One hole at infinite repulsion on a square pyramid

Four electrons, at most one to a site, move with the hopping T for each spin, whose one-particle matrix is also called T. For this Hamiltonian H, enclose the lowest eigenvalue E₀, and compare it with the fully polarized states, for
  (a) T = −(c₁†c₂ + c₁†c₄ + 3c₁†c₅ + c₂†c₃ + 3c₂†c₅ + c₃†c₄ + c₃†c₅ + c₄†c₅ + h.c.)
  (b) T = (3c₁†c₂ + 2c₁†c₄ + 2c₁†c₅ + 2c₂†c₃ + 2c₂†c₅ + 3c₃†c₄ + 3c₃†c₅ + 3c₄†c₅ + h.c.)
  (c) T = −(c₁†c₂ + c₁†c₄ + 3c₁†c₅ + c₂†c₃ + 3c₂†c₅ + c₃†c₄ + 3c₃†c₅ + 3c₄†c₅ + h.c.)
  (d) T = (2c₁†c₂ + 2c₁†c₄ + 3c₁†c₅ + 2c₂†c₃ + 3c₂†c₅ + 2c₃†c₄ + 3c₃†c₅ + 3c₄†c₅ + h.c.)

Bounds are rounded outwards (lower ones down, upper ones up). Percentages come from the rounded numbers as printed.

(a) Split a state by the hole's site. Each hop maps one part unitarily onto another, so by Cauchy–Schwarz the energy is at least that of one particle whose amplitudes are the parts' norms, with every hopping negative (Nagaoka). For a positive vector, the least ratio of image to vector bounds that matrix from below. The negative hoppings map (17, 17, 9, 9, 22) to (−92, −92, −48, −48, −120), so E₀ ≥ −60/11 ≥ −5.4546.

Among polarized electrons the hole moves with −T. For the hole's amplitudes x in a polarized state, xᵀ(4 − T)x = (1/4)(4x₁ + x₂ + x₄ + 3x₅)² + (1/4)(x₂ + 4x₃ + x₄ + x₅)² + (1/6)(4x₂ + 3x₅)² + (1/30)(5x₂ − 3x₄)² + (16/5)x₄², so no polarized state lies below −4.

Pair the electrons instead, in singlets (i,j) = (c†ᵢ↑c†ⱼ↓ + c†ⱼ↑c†ᵢ↓)/√2, and add up one pairing for each site of the hole:
hole | singlets | amplitude a
1 | (2,3)(4,5) | 2
2 | (1,4)(3,5) | 2
3 | (1,4)(2,5) | 1
4 | (1,5)(2,3) | 1
5 | (1,4)(2,3) | 3
A hop moves one end of a singlet, and each loop of 2k sites by which two pairings differ gives their overlap a factor (−½)ᵏ⁻¹. The hops have the overlaps −1/2 on 1–2, 3–4; 1 on 1–4, 1–5, 2–3, 2–5, 3–5, 4–5. So ⟨H⟩ = −2Σ |Tᵢⱼ|·overlap·aᵢaⱼ/Σ aᵢ² = −2(−2 + 2 + 18 + 2 + 18 − 1/2 + 3 + 3)/19 = −87/19 ≤ −4.5789, and no ground state is fully polarized.

Hence −5.4546 ≤ E₀ ≤ −4.5789, a gap of 19% of the trial energy's depth below the spectrum's mean (at 0). Numerically (uncertified) E₀ ≈ −4.9911, so the lower bound has 53% of the slack.

(b) The negative hoppings map (11, 11, 13, 13, 15) to (−89, −89, −106, −106, −122), so E₀ ≥ −106/13 ≥ −8.1539.

Here −T already has only negative hoppings, so a polarized state is a ground state. The amplitudes (5, 5, 6, 6, 7) go to (−41, −41, −49, −49, −56), and ⟨H⟩ = −1390/171 ≤ −8.1286.

Hence −8.1539 ≤ E₀ ≤ −8.1286, a gap of 0.31% of the trial energy's depth below the spectrum's mean (at 0). Numerically E₀ ≈ −8.1293, so the lower bound has 97% of the slack.

(c) The negative hoppings map (13, 13, 13, 13, 22) to (−92, −92, −92, −92, −156), so E₀ ≥ −78/11 ≥ −7.0910.

For the hole's amplitudes x in a polarized state, xᵀ(11/2 − T)x = (1/22)(11x₁ + 2x₂ + 2x₄ + 6x₅)² + (1/22)(2x₂ + 11x₃ + 2x₄ + 6x₅)² + (1/22)(6x₂ + 6x₄ + 7x₅)² + (1/14)(7x₂ − 4x₄)² + (33/14)x₄², so no polarized state lies below −11/2.

Pair the electrons instead:
hole | singlets | amplitude a
1 | (2,3)(4,5) | 1
2 | (1,4)(3,5) | 1
3 | (1,4)(2,5) | 1
4 | (1,5)(2,3) | 1
5 | (1,4)(2,3) | 2
The hops have the overlaps −1/2 on 1–2, 3–4; 1 on 1–4, 1–5, 2–3, 2–5, 3–5, 4–5. So ⟨H⟩ = −2(−1/2 + 1 + 6 + 1 + 6 − 1/2 + 6 + 6)/8 = −25/4 = −6.25, and no ground state is fully polarized.

Hence −7.0910 ≤ E₀ ≤ −6.25, a gap of 13% of the trial energy's depth below the spectrum's mean (at 0). Numerically E₀ ≈ −6.5208, so the lower bound has 68% of the slack.

(d) The negative hoppings map (9, 9, 9, 9, 13) to (−75, −75, −75, −75, −108), so E₀ ≥ −25/3 ≥ −8.3334.

Here −T already has only negative hoppings, so a polarized state is a ground state. The amplitudes (2, 2, 2, 2, 3) go to (−17, −17, −17, −17, −24), and ⟨H⟩ = −208/25 = −8.32.

Hence −8.3334 ≤ E₀ ≤ −8.32, a gap of 0.16% of the trial energy's depth below the spectrum's mean (at 0). Numerically E₀ ≈ −8.3246, so the lower bound has 66% of the slack.